Diffusion coefficient of a generalized exclusion process with up to 3 particles a site

Each site of an infinite chain holds 0 to 3 particles. Strings of adjacent sites change at these rates:
10 ⇌ 01: 1 both ways
11 ⇌ 02: 1 both ways
12 ⇌ 03: 2 forward, 1 back
20 ⇌ 11: 1 both ways
21 ⇌ 12: 4 both ways
22 ⇌ 13: 4 forward, 2 back
30 ⇌ 21: 1 forward, 2 back
31 ⇌ 22: 2 forward, 4 back
32 ⇌ 23: 4 both ways
In equilibrium the sites are independent, and 0, 1, 2, 3 have probabilities 1/2, 1/4, 1/8, 1/8. Particles are conserved, so there is no gap: if nothing else is conserved, hydrodynamics predicts that a wave of small wave number k relaxes at the rate Dk². Bound the Green–Kubo coefficient D.

Bounds are rounded outwards (lower ones down, upper ones up). Percentages come from the printed bounds, and the one after “at least” is rounded down.

The density is 7/8, and the particle number's variance per site is χ = 71/64. By the Varadhan–Spohn formula, Dχ is the infimum of ΣPc(d + δG)². The sum is over the forward moves, of probability P, rate c and particle displacement d, and δG is the change in any weighted count G of local patterns. G = 0 gives Dχ ≤ (1/8) + (1/16) + (1/32)(2) + (1/16) + (1/32)(4) + (1/64)(4) + (1/16) + (1/32)(2) + (1/64)(4) = 11/16, so D ≤ 44/71.

Upper bounds. Let N count a pattern, with * for any site. Scaling one count optimally removes b²/A, where b = ΣPc·d·δG and A = ΣPc·δG². For G = N(23) − N(32), the flux Pc splits by (d, δG) as (1, −1): 15/256, (1, 0): 263/512, (1, 1): 5/64, (1, 2): 19/512. The distinct gains from a pattern of up to 2 sites that contains no 0, alone or less its mirror image:
G | b | A | D ≤
N(12) | 3/64 | 69/256 | 0.6124
N(13) | 1/64 | 11/64 | 0.6185
N(23) | 3/64 | 7/64 | 0.6017
N(12) − N(21) | 3/32 | 133/256 | 0.6045
N(13) − N(31) | 1/32 | 67/256 | 0.6164
N(23) − N(32) | 3/32 | 73/256 | 0.5920
Together, N(23) − N(32), N(13) − N(31) and N(12) − N(21) have A = [[146,−71,77], [−71,134,−76], [77,−76,266]]/512 and b = (3/32, 1/32, 3/32). The weights −A⁻¹b = (−0.460, −0.465, −0.180) remove b·A⁻¹b, and give D ≤ 0.5526.

Lower bounds. Take other reversible rates a, of either sign, on the same moves, such that forward minus backward rates in a window equal h(window less its last site) − h(window less its first). Then ΣPa·δG = 0 for every G, and Cauchy–Schwarz gives Dχ ≥ (ΣPad)²/Σ(Pa²/c).
With each rule padded to 2 sites, take a = 2 for 10→01, 3 for 11→02, 10 for 12→03, 3 for 20→11, 11 for 21→12, 6 for 22→13, 5 for 30→21, 3 for 31→22, 2 for 32→23. Then h = 2[1] + 3[2] + 5[3], where brackets test a pattern. So Dχ ≥ (29/16)²/(767/128), and D ≥ 0.4941.

Optimizing over all patterns, or all such rates, within a window:
sites | independent choices of a | D ≥ | D ≤ | seconds
2 | 3 | 0.4949 | 0.5526 | <0.01
3 | 3 | 0.4949 | 0.5495 | 0.07
4 | 24 | 0.5417 | 0.5490 | 1
5 | 78 | 0.5430 | – | 1

So 0.5430 ≤ D ≤ 0.5490, a width of 1.1% of the upper bound. The uncorrelated estimate G = 0 is too high by at least 12%. With the same rates at other densities (a on 4 sites, G on 3):
density | bound from G = 0 | D ≥ | D ≤
183/3088 | 0.8870 | 0.8846 | 0.8848
27/130 | 0.7160 | 0.6982 | 0.6993
105/46 | 1.031 | 0.9033 | 0.9341
2367/832 | 2.142 | 2.098 | 2.108